Heat-bath dynamics of the paths of a 4-state Markov chain

A doubly infinite sequence of the letters a, b, c, d is a stationary Markov chain, whose transition matrix is [[3,1,1,1], [2,1,1,2], [2,1,0,3], [1,3,1,1]]/6. At rate 1 each site is redrawn given all the others. Bound the generator's gap Δ in equilibrium.

All bounds are rounded outwards (lower ones down, upper ones up). The percentage width comes from the printed bounds, as does the percentage after “at least”, which is rounded down.

Minus the generator is H = Σhᵢ, with projectors hᵢ = 1 − (conditional average over site i). In each context, with a dot for that site, the odds of a:b:c:d are
9:2:2:1 in a·a
3:1:1:3 in a·b
3:1:0:1 in a·c
3:2:3:1 in a·d
3:1:1:1 in b·a
2:1:1:6 in b·b
2:1:0:2 in b·c
2:2:3:2 in b·d
6:2:0:3 in c·a
2:1:0:9 in c·b
2:1:0:3 in c·c
2:2:0:3 in c·d
3:6:2:1 in d·a
1:3:1:3 in d·b
1:3:0:1 in d·c
1:6:3:1 in d·d
The moves connect all fillings of 2 or more sites, so only constants are invariant.

Path coupling gives Δ ≥ κ if a one-site difference between two copies always heals faster, by κ, than it spreads. The same update rule extends to forbidden configurations, so the copies may pass through those. The difference heals at rate 1, and spreads at the total variation by which it shifts a neighbour's law. When the site beyond is a, b, c, d, that is:
difference | left | right | worst total
a/b | 17/56, 13/30, 21/44, 7/24 | 1/7, 9/40, 1/5, 1/9 | 309/440
a/c | 13/70, 4/15, 5/22, 13/60 | 37/154, 3/8, 3/10, 8/21 | 68/105
a/d | 13/42, 5/18, 20/77, 7/44 | 11/28, 1/4, 2/5, 32/99 | 149/210
b/c | 3/10, 3/10, 1/4, 3/10 | 1/6, 3/20, 1/10, 1/3 | 19/30
b/d | 11/36, 17/45, 9/28, 7/22 | 1/3, 3/10, 2/5, 32/99 | 7/9
c/d | 16/45, 16/45, 5/42, 3/11 | 16/33, 5/12, 13/30, 41/77 | 3077/3465
So κ = 1 − 3077/3465 = 388/3465.

H² is H plus anticommutators, and only nearby ones can be negative. They obey {hᵢ,hⱼ} ≥ −c(hᵢ + hⱼ), with c the largest canonical correlation below 1 between the two sites, given the rest. The leading cases, one for each nonzero value:
context | joint weights | c²
a··c | [[9,3,0,3], [2,1,0,2], [2,1,0,3], [1,3,0,1]] | 15120x² − 2949x + 136 = 0, x = 0.1202
b··a | [[18,4,4,2], [6,2,2,2], [6,2,0,3], [6,12,4,2]] | 0.1592
b··b | [[6,2,2,6], [2,1,1,6], [2,1,0,9], [2,6,2,6]] | 72000x³ − 14960x² + 761x − 3 = 0, x = 0.1274
b··c | [[6,2,0,2], [2,1,0,2], [2,1,0,3], [2,6,0,2]] | 40500x² − 9585x + 457 = 0, x = 0.1705
b··d | [[6,4,6,2], [2,2,3,2], [2,2,0,3], [2,12,6,2]] | 0.1403
c··a | [[18,4,4,2], [6,2,2,2], [0,0,0,0], [9,18,6,3]] | 116424x² − 21528x + 275 = 0, x = 0.1711
c··b | [[6,2,2,6], [2,1,1,6], [0,0,0,0], [3,9,3,9]] | 73920x² − 10758x + 263 = 0, x = 0.1144
c··c | [[6,2,0,2], [2,1,0,2], [0,0,0,0], [3,9,0,3]] | 770x² − 163x + 4 = 0, x = 0.1834
c··d | [[6,4,6,2], [2,2,3,2], [0,0,0,0], [3,18,9,3]] | 68607x² − 10215x + 148 = 0, x = 0.1326
d··c | [[3,1,0,1], [6,3,0,6], [2,1,0,3], [1,3,0,1]] | 79200x² − 12590x + 381 = 0, x = 0.1183
So c ≤ 0.429: H² ≥ (1 − 2c)H gives Δ ≥ 0.142.

The transfer matrix on a, b, c, d is [[3,1,1,1], [2,1,1,2], [2,1,0,3], [1,3,1,1]]/6. From (6x + 1)(x − 1)(18x² − 1) = 0 its top eigenvalue is 1, with left vector (83, 60, 34, 61) and right (1, 1, 1, 1). So P(aa) = 83/476, P(ab) = 83/1428, P(ac) = 83/1428, P(ad) = 83/1428, P(ba) = 10/119, P(bb) = 5/119, P(bc) = 5/119, P(bd) = 10/119, P(ca) = 1/21, P(cb) = 1/42, P(cd) = 1/14, P(da) = 61/1428, P(db) = 61/476, P(dc) = 61/1428, P(dd) = 61/1428.

Upper bounds. A test function Σₓe^(ikx)uₓ gives Δ ≤ f/S, its Dirichlet form over its variance, per site. Below, [w] is 1 where the string w occurs and 0 elsewhere. For u = [aa] at k = 0, f sums probability × rate × |change|² over one direction of each move that contributes: a(b→a)a 83/4284 × 9/14 × 4; a(b→a)b 83/8568 × 3/8 × 1; a(b→a)c 83/8568 × 3/5 × 1; a(b→a)d 83/4284 × 1/3 × 1; a(c→a)a 83/4284 × 9/14 × 4; a(c→a)b 83/8568 × 3/8 × 1; a(c→a)d 83/2856 × 1/3 × 1; a(d→a)a 83/8568 × 9/14 × 4; a(d→a)b 83/2856 × 3/8 × 1; a(d→a)c 83/8568 × 3/5 × 1; a(d→a)d 83/8568 × 1/3 × 1; b(b→a)a 5/357 × 1/2 × 1; b(c→a)a 5/357 × 1/2 × 1; b(d→a)a 5/357 × 1/2 × 1; c(b→a)a 1/126 × 6/11 × 1; c(d→a)a 1/84 × 6/11 × 1; d(b→a)a 61/1428 × 1/4 × 1; d(c→a)a 61/4284 × 1/4 × 1; d(d→a)a 61/8568 × 1/4 × 1. S is the Fourier sum of the covariances at all distances, and both come from unrounded values. The best few distinct bounds from each length of string, with k the best multiple of π/2 or π/3 for each u:
u | mean | covariance at distance 0, 1, … | k | S | f | Δ ≤
[a] | 83/238 | 0.227, 747/14161, 0.0140 | 0 | 0.3681 | 0.1946 | 0.529
[a] − [d] | 11/119 | 0.596, 0.108, 0.0328 | 0 | 0.8941 | 0.5015 | 0.561
[b] − [d] | −1/238 | 0.508, −0.127, 0.0283 | π | 0.838 | 0.421 | 0.503
[c] − [d] | −27/238 | 0.386, −0.0843, 0.0259 | π | 5029/8092 | 0.314 | 0.506
[aa] | 83/476 | 0.144, 0.0568, 747/56644 | 0 | 0.2928 | 0.2216 | 0.757
[db] | 61/476 | 0.112, −0.0164, 0.00494 | π | 0.15567 | 0.13593 | 0.874
Optimizing u on 2, 3, 4 sites (11, 42, 159 parameters, 0.1 s) gives Δ ≤ 0.4294, 0.4276, 0.4275 at k = π.

Lower bounds. Let εₘ be the least nonzero level of m consecutive terms with the worst fixed boundary. Terms more than 1 apart commute, so their products are ≥ 0, and ‖h‖ ≤ 1. Squaring the block and adding its translates, as Knabe did, then gives Δ ≥ (mεₘ − 1)/(m − 1). Gosset and Mozgunov's weights j(m + 1 − j) on the terms give (25/21)(ε₄ − 1/5) at m = 4. A semidefinite program also finds a γ for which H² − γH splits into positive m-term pieces and positive distant products, so Δ ≥ γ.
m | largest matrix | εₘ ≥ | that boundary | Knabe | Gosset–Mozgunov | unknowns in the program | γ | seconds
2 | 15 | 0.5717 | c…c | 0.1434 | 0.1434 | 75 | 0.394 | 0.08
3 | 57 | 0.5211 | b…c | 0.281 | 0.307 | 1377 | 0.4255 | 1
4 | 216 | 0.4862 | b…c | 0.314 | 0.340 | – | not run | 0.3

So 0.4255 ≤ Δ ≤ 0.4275, a width of 0.47% of the upper bound. The level ε₄ exceeds Δ by at least 13%.